Free energy of the spin-½ XY ferromagnet in a field on the bilayer honeycomb lattice at T = 4

The infinite bilayer honeycomb lattice has sites A, B, C and D in each cell (x,y). The bonds are A–B, A–C, A–C(−1,0), A–C(0,−1), B–D, B–D(−1,0), B–D(0,−1), C–D and their translates, where a bare letter means cell 0. Each site has Pauli matrices X, Y, Z, and H is the sum of −XᵢXⱼ − YᵢYⱼ over bonds and −2 Zᵢ over sites. Bound f = −T ln tr e^(−H/T) per site.

Bounds are rounded outwards (lower ones down, upper ones up). Gaps and their scale Δ come from the printed numbers, and Δ is rounded up.

Cover the lattice with copies of a tile of N sites. The product of their Gibbs states gives Nf ≤ −T ln tr e^(−H_tile/T) + ⟨cut bonds⟩ (Gibbs–Bogoliubov). For a lower bound, put bonds related by H's symmetries in one class, and divide each coupling in the tile by the share of its class that the tiles keep. H is then the mean of that tiling's symmetric images, and as f is concave in H, Nf is at least the scaled tile's free energy.

The tile 1 = A, 2 = B, 3 = C, 4 = D has these levels, with Sᶻ = ΣZᵢ/2.
Sᶻ = 0: on ↑↑↓↓, ↑↓↑↓, ↑↓↓↑, ↓↑↑↓, ↓↑↓↑, ↓↓↑↑, [0, 0, −2, −2, 0, 0; 0, 0, −2, −2, 0, 0; −2, −2, 0, 0, −2, −2; −2, −2, 0, 0, −2, −2; 0, 0, −2, −2, 0, 0; 0, 0, −2, −2, 0, 0] gives −4√2, 0 (×4), 4√2
Sᶻ = ±1: on ↑↑↑↓, ↑↑↓↑, ↑↓↑↑, ↓↑↑↑, [0, −2, −2, 0; −2, 0, 0, −2; −2, 0, 0, −2; 0, −2, −2, 0] gives −4, 0 (×2), 4
Sᶻ = ±2: 0
These are without the field, which adds −4 Sᶻ.
The trace is 2e^(2) + e^(1.4142) + 2e^(1) + 6 + 2e^(−1) + e^(−1.414) + 2e^(−2) ≈ 31.577, and the cut bonds average zero, so f ≤ −3.4524. Scaling 1–3, 2–4 by 3 makes the trace e^(3.162) + e^(3) + 2e^(2) + e^(1) + 6 + … ≈ 67.937, so f ≥ −4.2186.

These are the bounds from the most compact tiles found, with times that leave out that search.
N | bonds kept | f ≥ | f ≤ | time
4 | 4 of 8 | −4.2186 | −3.4524 | 0.02 s
8 | 10 of 16 | −3.9350 | −3.5024 | 0.05 s
12 | 18 of 24 | −3.7983 | −3.5526 | 2 s

Now order the sites by y, then x, then letter. Give each a shield, a few earlier sites, and let h be its bonds to earlier sites plus its field. By strong subadditivity, f is at least the mean over sites of ⟨h⟩ − T[S(site and shield) − S(shield)]. Each term alone is at least −T ln λmax(R), where R is e^(−h/T) traced over the site.
A has the earlier neighbours C(−1,0), C(0,−1), and R has eigenvalues 2.255, 2.483, 2.570, 2.798. Its shield then grows by D(−1,0), D(0,−1), C(1,−1).
B has the earlier neighbours A, D(−1,0), D(0,−1), and R has eigenvalues 2.367 (×2), 2.410 (×2), 2.604, 2.737, 3.213, 3.259. Its shield then grows by D(1,−1), C(1,−1).
C has the earlier neighbour A, and R has eigenvalues 2.367, 2.410. Its shield then grows by B, C(1,−1), D(1,−1), C(−1,0).
D has the earlier neighbours C, B, and R has eigenvalues 2.255, 2.483, 2.570, 2.798. Its shield then grows by D(1,−1), C(1,−1), D(−1,0).
So −ln(2.798 × 3.259 × 2.410 × 2.798) gives f ≥ −4.12. The Markov entropy decomposition instead minimizes that mean over density matrices that agree wherever their images under H's symmetries overlap, with shields grown to k sites. Its gap to the best tiling's f ≤ −3.5526 is given relative to Δ = 0.895, the most that the best lower bound lets f lie below −T ln 2.
k | unknown averages | f ≥ | gap/Δ | time
1 | 27 | −3.8474 | 33% | 0.4 s
2 | 27 | −3.7595 | 23% | 0.3 s
3 | 90 | −3.6952 | 16% | 0.6 s
4 | 324 | −3.6724 | 13% | 2 s
5 | 1167 | −3.6667 | 13% | 11 s

These are some uncertified averages in the density matrices that attain those bounds.
average | k = 1 | k = 2 | k = 5
⟨XX⟩ on A, B | 0.297 | 0.253 | 0.227
⟨XX⟩ on A, C | 0.295 | 0.270 | 0.213
⟨Z⟩ on A | 0.352 | 0.366 | 0.381
⟨XX⟩ on C(−1,0), C(0,−1) | 0.492 | 0.493 | 0.070
⟨XX⟩ on A, D(−1,0) | 0.488 | 0.186 | 0.104

With translations as the only lattice symmetry, k = 3 gives −3.7273. For comparison, the high-temperature series −T ln 2 − 4T⁻¹ + (61/6)T⁻³ is no bound. It is set beside the bounds on f here.
T | k = 3 ≥ | tiles ≤ | series
16 | −11.340 | −11.307 | −11.338
8 | −6.035 | −5.968 | −6.025
4 | −3.696 | −3.552 | −3.614
2 | −2.926 | −2.640 | −2.115
1 | −2.810 | −2.379 | 5.474